Ground-state bootstrap of a loop of three Josephson junctions

Superconducting islands 1 and 2 and the ground, 0, are joined by the junctions 1–0, 1–2 (area 0.5) and 2–0. A junction of the default area, 1, has capacitance C and Josephson energy 15, in units of e²/2C. A further capacitance 2C joins each of 1–0 and 2–0. H = 4nᵀc⁻¹n + V, where c is the capacitance matrix in units of C, nⱼ = −i ∂/∂φⱼ counts Cooper pairs, with no cut-off, and
  V = −15 cos φ₁ − 15 cos φ₂ − 7.5 cos(φ₁ − φ₂).
Bound the ground energy E₀ on both sides.

Bounds, including derived ones, are rounded outwards (lower ones down, upper ones up). Gaps and growth factors come from the printed numbers, and keep two significant digits.

Here c = [3.5, −0.5; −0.5, 3.5], so the charging energy is (7n₁² + 2n₁n₂ + 7n₂²)/6. The ground state is invariant under (φ₁, φ₂) → (−φ₁, −φ₂) and (φ₁, φ₂) → (φ₂, φ₁). For an angle θ, write i[H, θ] = 2κm with [θ, m] = i, and V′ = i[m, V]. The stationarity of m sin tθ is the recursion 2κt⟨m cos tθ m⟩ = ⟨V′ sin tθ⟩ − ½κt³⟨cos tθ⟩. For instance, at t = 1:
  θ = φ₁: κ = 7/6, m = (7n₁ + n₂)/7, V′ = (105 sin φ₁ + 15 sin φ₂ + 45 sin(φ₁ − φ₂))/7
    ⟨m cos θ m⟩ = (630 − 49⟨cos φ₁⟩ + 270⟨cos φ₂⟩ − 630⟨cos 2φ₁⟩ − 90⟨cos(φ₁ + φ₂)⟩ + 90⟨cos(φ₁ − φ₂)⟩ − 270⟨cos(2φ₁ − φ₂)⟩)/196
  θ = φ₁ − φ₂: κ = 2, m = 0.5n₁ − 0.5n₂, V′ = 7.5 sin φ₁ − 7.5 sin φ₂ + 7.5 sin(φ₁ − φ₂)
    ⟨m cos θ m⟩ = (15 + 15⟨cos φ₁⟩ + 15⟨cos φ₂⟩ − 4⟨cos(φ₁ − φ₂)⟩ − 15⟨cos(2φ₁ − φ₂)⟩ − 15⟨cos(φ₁ − 2φ₂)⟩ − 15⟨cos(2φ₁ − 2φ₂)⟩)/16

For a real periodic F, H is the local energy ε = (H exp F)/exp F plus a positive form in the operators ∂ⱼ − ∂ⱼF. Take
  F = 2.3 cos φ₁ + 2.3 cos φ₂ + 0.7 cos(φ₁ − φ₂)
  ∂₁F = −2.3 sin φ₁ − 0.7 sin(φ₁ − φ₂)
  ∂₂F = −2.3 sin φ₂ + 0.7 sin(φ₁ − φ₂)
  ε = (−7994 − 16712 cos φ₁ − 16712 cos φ₂ + 3703 cos 2φ₁ + 1058 cos(φ₁ + φ₂) − 8378 cos(φ₁ − φ₂) + 3703 cos 2φ₂ + 1932 cos(2φ₁ − φ₂) + 1932 cos(φ₁ − 2φ₂) + 588 cos(2φ₁ − 2φ₂))/1200
A sum of squares proves ε ≥ −30.97, so E₀ ≥ −30.97. With more harmonics,
  F = 2.79 cos φ₁ + 2.79 cos φ₂ − 0.09 cos 2φ₁ + 1.16 cos(φ₁ − φ₂) − 0.09 cos 2φ₂ − 0.11 cos(2φ₁ − φ₂) − 0.11 cos(φ₁ − 2φ₂)
  ε = (−1263284 − 1686672 cos φ₁ − 1686672 cos φ₂ + 525177 cos 2φ₁ + 200228 cos(φ₁ + φ₂) − 617694 cos(φ₁ − φ₂) + 525177 cos 2φ₂ − 70308 cos 3φ₁ − 12024 cos(2φ₁ + φ₂) + 330212 cos(2φ₁ − φ₂) − 12024 cos(φ₁ + 2φ₂) + 330212 cos(φ₁ − 2φ₂) − 70308 cos 3φ₂ + 2268 cos 4φ₁ − 104850 cos(3φ₁ − φ₂) + 648 cos(2φ₁ + 2φ₂) + 99444 cos(2φ₁ − 2φ₂) − 104850 cos(φ₁ − 3φ₂) + 2268 cos 4φ₂ + 5148 cos(4φ₁ − φ₂) − 43956 cos(3φ₁ − 2φ₂) − 43956 cos(2φ₁ − 3φ₂) + 5148 cos(φ₁ − 4φ₂) + 3751 cos(4φ₁ − 2φ₂) + 5566 cos(3φ₁ − 3φ₂) + 3751 cos(2φ₁ − 4φ₂))/120000
Now ε ≥ −30.729, so E₀ ≥ −30.729.

At level L, an operator O combines products of up to L of V's exponentials, and of up to L − 1 with one nⱼ. Every state has ⟨O†O⟩ ≥ 0, and the ground state is stationary and has ⟨O†[H, O]⟩ ≥ 0 too. The least and greatest ⟨H⟩ that they allow bound E₀, by exactly checked semidefinite duals. The gap is from the lower bound to the best trial energy, relative to the zero-point energy, E₀ − min V ≈ 6.86.

L | operators | lower, from ⟨O†O⟩ alone | lower | upper | gap | seconds
1 | 9 | −30.92 | −30.90 | none | 0.038 | 0.1
2 | 33 | −30.6432 | −30.64002 | −30.22 | 6.9×10⁻⁵ | 0.3
3 | 75 | −30.63969 | −30.6395519 | −30.6372 | 4.1×10⁻⁷ | 1

Trial states give E₀ ≤ −30.45 (a product state) and E₀ ≤ −30.6395491 (all |nⱼ| ≤ 15). With constraints left out at level 2:

restriction | lower | distance from the best trial energy grows by
no exponential multiplies an nⱼ | −30.665 | ×54
only multiples of one term's angle | −30.64015 | ×1.3
no product of two exponentials | −30.6450 | ×12
no new operator uses φ₁ or φ₂ | −30.723 | ×180
no new operator uses φ₁ − φ₂ | −30.64021 | ×1.4

The constraints bound other means too. The last two columns are uncertified.

mean of | certified at level 2, with ⟨H⟩ ≤ the trial energy | an optimum of ⟨O†O⟩ ≥ 0 at level 1 | product state
cos φ₁ | [0.91458, 0.91462] | 0.91 | 0.92
cos(φ₁ − φ₂) | [0.87231, 0.87238] | 0.87 | 0.84
n₁² | [1.48129, 1.48174] | 1.36 | 1.47
n₁n₂ | [−0.34800, −0.34773] | −0.31 | 0 within 10⁻⁴

O = −sin φ₁ − sin φ₂ has zero mean, ⟨O[H, O]⟩ ≤ 2.263 and ⟨O²⟩ ≥ 0.369, so E₁ − E₀ ≤ 6.133 (diagonalization gives 6.043). With a flux phase of π/2 on junction 1–2 instead, level 2 and a trial state put E₀ in [−26.68177, −26.68142], higher by at least 3.95. With a flux phase of π on junction 1–2 instead, level 2 and a trial state put E₀ in [−18.5563, −18.5536], higher by at least 12.0. The harmonic approximation min V + ½Σω, with min V ≈ −37.5 and ω ≈ 6.32, 7.75, gives −30.465, which is provably too high.